Barta's bound for the XXZ model on a 10-site fragment of the face-centred cubic lattice

For 10 spins 1/2, H = Σ (−SᵢˣSⱼˣ − SᵢʸSⱼʸ − 0.5 SᵢᶻSⱼᶻ) over 19 bonds: the path 1–2–…–5, the path 6–7–…–10, 1–6, 1–7, 2–6, 2–7, 2–8, 3–8, 3–9, 4–9, 4–10, 5–9, 5–10. Bound the lowest energy E with total Sᶻ = 0, and the step from E to the lowest energy with Sᶻ = 1.

Bounds are rounded outwards (lower ones down, upper ones up) unless marked “about”, and the stars' minima are rounded down. Errors and the step's range come from the printed bounds.

Every exchange element is −1/2, though the graph has odd loops, so E ≥ min Hψ/ψ for any ψ > 0 on the 252 configurations with 5 spins down. If a counts antiparallel bonds, ψ = 1 has Hψ/ψ = −2.375 − 0.25a. As a is at most 13 and averages 19×2×5×5/(10×9) = 95/9, −5.625 ≤ E ≤ −5.013.

Take ψ = tᵃ with t = 1.05. Exchanging an antiparallel bond's spins adds −½t^(the change in a) to the diagonal energy. The worst configuration at each a:
a | configurations | down spins of the worst | Hψ/ψ
13 | 26 | {1,2,4,5,8} | 0.875 − ½(4 + 6t⁻¹ + 3t⁻²) ≥ −5.343
12 | 56 | {2,3,4,5,7} | 0.625 − ½(3t + 5 + 3t⁻¹ + t⁻²) ≥ −5.333
11 | 66 | {1…5} | 0.375 − ½(t² + 6t + 4) ≥ −5.327
10 | 48 | {2,3,5,7,8} | 0.125 − ½(t³ + 3t² + 3t + 1 + t⁻¹ + t⁻²) ≥ −5.113
9 | 32 | {1,2,3,4,6} | −0.125 − ½(2t³ + t² + 6t) ≥ −4.984
8 | 8 | {2,3,4,8,9} | −0.375 − ½(t⁴ + 4t² + 3t) ≥ −4.763
7 | 4 | {1,2,4,6,7} | −0.625 − ½(t⁴ + 2t³ + t + 2t⁻¹ + t⁻²) ≥ −4.322
6 | 8 | {1,2,5,6,7} | −0.875 − ½(t⁵ + t⁴ + t³ + t² + t + 1) ≥ −4.276
5 | 2 | {1,2,3,6,7} | −1.125 − ½(2t³ + 2t² + t⁻²) ≥ −3.839
3 | 2 | {1,2,6,7,8} | −1.625 − ½(2t⁵ + t²) ≥ −3.453
So E ≥ −5.343. Raising t worsens the row a = 11, and lowering it a = 13. Numerically, those values of a hold 28% and 16% of the true state's weight.

For comparison, a star of d bonds with Sᶻ = m has its lowest level at −Δ/4 − ½√((d+1)²/4 + (Δ² − 1)m²) if |m| ≤ (d − 1)/2, where Δ = −0.5 is the zz coupling. Its polarized states, at Δd/4, lie higher. H is half the sum of the stars of 3, 4 and 5 bonds around every site, with the minima 0.125 − 4/4, 0.125 − ½√(2.5² − 0.75×0.5²) and 0.125 − 6/4, so E ≥ ½(−4×0.875 − 4×1.107 − 2×1.375) = −5.339.

The eigenvector certifies −5.13126 ≤ E ≤ −5.13125. Barta's and Rayleigh's bounds, each optimized, with parameters counted after symmetry and errors relative to that upper end:
  tᵃ (1 parameter): −5.334 (4.0%) and −5.094 (0.73%)
  a factor per bond (8 parameters): −5.190 (1.1%) and −5.1275 (0.073%)
  + pairs at distance 2 (12 parameters): −5.145 (0.27%) and −5.13115 (0.0019%)
  + all pairs (13 parameters): −5.144 (0.25%) and −5.13115 (0.0019%)
Rayleigh's best t is about 1.112, and at its unrounded value Barta's bound is about −5.6.

With 4 spins down, such functions give [−5.033, −5.01854]. So by them alone the step lies between −5.033 + 5.13115 = 0.09815 and −5.01854 + 5.144 = 0.12546. That sector's eigenvector certifies [−5.01864, −5.01863], and the two eigenvectors narrow the difference to [0.11261, 0.11263].